Local-energy lower bounds in the ¹S sector of charges −1, −1, +5 with masses 1, 1, 1

Particles 1, 2 and 3 have charges −1, −1, +5 and masses 1, 1, 1, and move in continuous space. The first two are identical, with spin ½. With ħ = 1,
H = p₁²/2 + p₂²/2 + p₃²/2 − 5/r₁ − 5/r₂ + 1/r₁₂,
where r₁ and r₂ are measured from particle 3 and p₃ = −p₁ − p₂.
The ¹S sector has L = 0, even parity and symmetry in the positions of 1 and 2. Its continuum starts at E∞ = −6.25, the 1s energy of the pair (1, 3), whose reduced mass is 0.5. Bound the bottom E₁ of its spectrum from below without knowing any higher level, with gaps relative to the binding energy B = E∞ − E₁.

Bounds and the final range are rounded outwards (lower ends down, upper ends up). Gaps come from the printed numbers.

Barta's inequality. Take φ = exp(−S), which needn't be normalizable. Writing ψ = φf gives ⟨H⟩ = ∫ |φ|² Σᵢ|∇ᵢf|²/(2mᵢ) + ⟨Hφ/φ⟩, so E₁ is at least the infimum of the local energy Hφ/φ = V + Σᵢ(ΔᵢS − |∇ᵢS|²)/(2mᵢ). The poles of the potential V cancel if S's slope in each distance is exactly that pair's reduced mass times its attraction, here 0.5 × 5 and −0.5 × 1. That gives S₀ = 2.5r₁ + 2.5r₂ − 0.5r₁₂ and, with θᵢ the angle at particle i,
Hφ/φ = −12.75 + 1.25 cos θ₁ + 1.25 cos θ₂ − 6.25 cos θ₃.
This is least on a straight line, since a stationary triangle would need all three cosines' coefficients to share a strict sign. With particle 1, 2 or 3 in the middle it is −19, −19 or −4, so E₁ ≥ −19. Dropping the repulsion and p₃² gives −25, which is worse. From above, 154 Hylleraas terms give E₁ ≤ −11.4375, which sets the scale B ≈ 5.188.

Cubic corrections. Take S = S₀ + P/(ℓ² + r₁² + r₂²) with ℓ = 1, where the cubic P leaves those slopes unchanged wherever two particles meet. Hφ/φ is concave in P, so the best P solves a convex problem. Its terms were dropped one at a time, always the one least missed on a sample of triangles. The table admits them in the reverse order, and gives the best bound so far:
term added | E₁ ≥ | gap/B
r₁₂² | −19 | 1.5
(r₁³ + r₂³) | −15.29 | 0.74
(r₁ + r₂)(r₁r₂ − r₁₂²) | −14.84 | 0.66
[r₁r₂(r₁ + r₂ − r₁₂) + r₁₂(r₁² + r₂²)/2] | −14.65 | 0.62
r₁₂³ | −13.62 | 0.42
(r₁² + r₂²) | −13.43 | 0.38
With all the terms, ℓ = 0.3 gives −14.43, ℓ = 0.6 gives −13.75 and ℓ = 3 gives −14.53.

Certificates. Clearing denominators turns Hφ/φ − E into a polynomial of degree 11, and its Bernstein coefficients are checked to be nonnegative on boxes of size and shape that cover all triangles, however large. With P's coefficients rounded, which can cost a little,
P = 1.1r₁₂² − 0.88(r₁³ + r₂³) proves E₁ ≥ −15.36;
P = 1.1r₁₂² − 0.65(r₁³ + r₂³) − 0.086(r₁ + r₂)(r₁r₂ − r₁₂²) proves E₁ ≥ −15.01;
P = 0.289(r₁² + r₂²) + 1.04r₁₂² − 1.04(r₁³ + r₂³) − 0.432r₁₂³ − 0.635(r₁ + r₂)(r₁r₂ − r₁₂²) + 0.866[r₁r₂(r₁ + r₂ − r₁₂) + r₁₂(r₁² + r₂²)/2] proves E₁ ≥ −13.44. On a few triangles, the local energy of S₀ compares as follows with that for the last P, whose three parts use the unrounded slopes:
r₁, r₂, r₁₂ | Hφ/φ for S₀ | S's three slopes | V | terms linear in S | quadratic term | Hφ/φ
0.3, 0.6, 0.3 | −19.0 | 2.51, 2.10, 0.113 | −21.667 | 24.644 | −15.910 | −12.933
0.3, 1.5, 1.2 | −19.0 | 2.56, 1.25, 0.697 | −19.2 | 20.1 | −10.9 | −10.0
0.3, 1.5, 1.8 | −4.0 | 2.58, 1.10, 0.782 | −19.4 | 19.0 | −8.5 | −8.9
0.6, 0.9, 1.2 | −9.2 | 2.18, 1.64, 0.862 | −13.1 | 10.1 | −9.8 | −12.8
0.9, 1.2, 1.5 | −11.0 | 2.02, 1.52, 0.806 | −9.06 | 6.43 | −9.00 | −11.63
1.2, 1.5, 0.3 | −19.0 | 2.29, 1.86, −0.164 | −4.17 | 5.54 | −13.02 | −11.65

What holds the cubic bound down at ℓ = 1. The dual optimum (uncertified) is a distribution over the triangles where Hφ/φ is least, here with r₁ ≤ r₂. Each row merges nearby triangles and shows the heaviest:
weight | r₁, r₂, r₁₂
49% | 0.618, 0.627, 0.992
21% | ≈ 0, 0.554, 0.554 (flat)
15% | infinitely large, as 0.43 : 1.00 : 0.57 (flat)
15% | 0.340, 0.340, ≈ 0 (flat)
< 1% | all others

Higher degrees. Take S = S₀ + P/(ℓ² + r₁² + r₂²)ⁿ, with P of degree 2n + 1 and ℓ from a coarse scan:
n | coefficients | ℓ | E₁ ≥ | gap/B | seconds
1 | 6 | 1 | −13.43 | 0.38 | 0.4
2 | 23 | 0.9 | −11.738 | 0.058 | 1
3 | 55 | 0.6 | −11.4934 | 0.011 | 8
4 | 106 | 0.6 | −11.4482 | 0.0021 | 30
So −11.4482 ≤ E₁ ≤ −11.4375. The binding energy lies between 5.1875 and 5.1982.